Twelve electrons with spin and two valleys in a two-dimensional parabolic dot

N = 12 electrons with spin and two valleys have H = Σ½(pᵢ² + rᵢ²) + ΣV(rᵢⱼ) on ℝ², in oscillator units, with V = 10/r for each of 66 pair distances r. E is the ground-state energy.

Bounds are rounded outwards (lower ones down, upper ones up); a tiny safety margin can shift even round values. Gaps come from the printed numbers.

Filling shells gives 4 × 1 + 8 × 2 = 20 for V = 0, of which 19 is internal. Keeping fractions x of the internal kinetic energy and y of the trap leaves 19√(xy).

Tangent: convexity in r² gives 1/r ≥ 3/(2 × 4.95) − r²/(2 × 4.95³). Over 66 pairs that uses 12 × 10/4.95³ = 0.98939 of the trap, so E ≥ 1 + 19√0.01061 + 990/4.95, at least 202.95.

Pairs: give them 0.9 of the kinetic energy and 0.99 of the trap, as 1.8p²/12 + 0.99r²/24 + 10/r each. Its levels are certified to be at least 3.1668 if even and 3.1730 if odd, and the Young diagram [4³] allows the most even pairs, (66 + 6)/2 = 36. So E ≥ 1 + 19√(0.1 × 0.01) + 36 × 3.1668 + 30 × 3.1730 ≥ 210.79. Giving them everything, as Hall and Post do, yields 211.41, which is better.

Onsager: centre a countercharge 12 on the centre of mass, ρ = 0, with surface density ∝ √(6.6² − ρ²). In the plane its potential is at least 9π(1 − ρ²/87.12)/6.6, and its self-energy is 43.2π/6.6. Spreading each electron on a sphere of radius 6.6/√36 costs at most √36/6.6. As field energy is positive, ΣV + 0.983469 × ½Σρᵢ² ≥ 10 × (30.8447 − 10.9091) up to rounding, so E ≥ 1 + 19√0.016531 + 199.3560, at least 202.79.

From above, take the closed-shell determinant at internal frequency Ω. By relative quanta q, with 1/r in units of √(πΩ/2):
q | pairs | ⟨1/r⟩ | product
0 | 27 | 1 | 27.000
1 | 30 | 1/2 | 15.000
2 | 9 | 1/2 | 4.500
The sum is 46.500, so the energy is 1 + 9.5(Ω + 1/Ω) + 582.791√Ω, and Ω = 0.1 gives E ≤ 281.25.

Relative to the shift 281.25 − 20, the gaps are 30% for the tangent, 27% for pairs and 30% for Onsager, so 211.41 ≤ E ≤ 281.25.

For other N:
N | free | tangent point | tangent bound | radius | Onsager | Ω | upper
6 | 8 | 3.95 | 59.10 | 5.3 | 50.56 | 0.13 | 83.34
11 | 18 | 4.85 | 174.31 | 6.45 | 171.37 | 0.11 | 241.85
13 | 23 | 5.1 | 233.52 | 6.8 | 236.49 | 0.1 | 323.40
24 | 56 | 6.25 | 670.56 | 8.3 | 742.50 | 0.09 | 924.14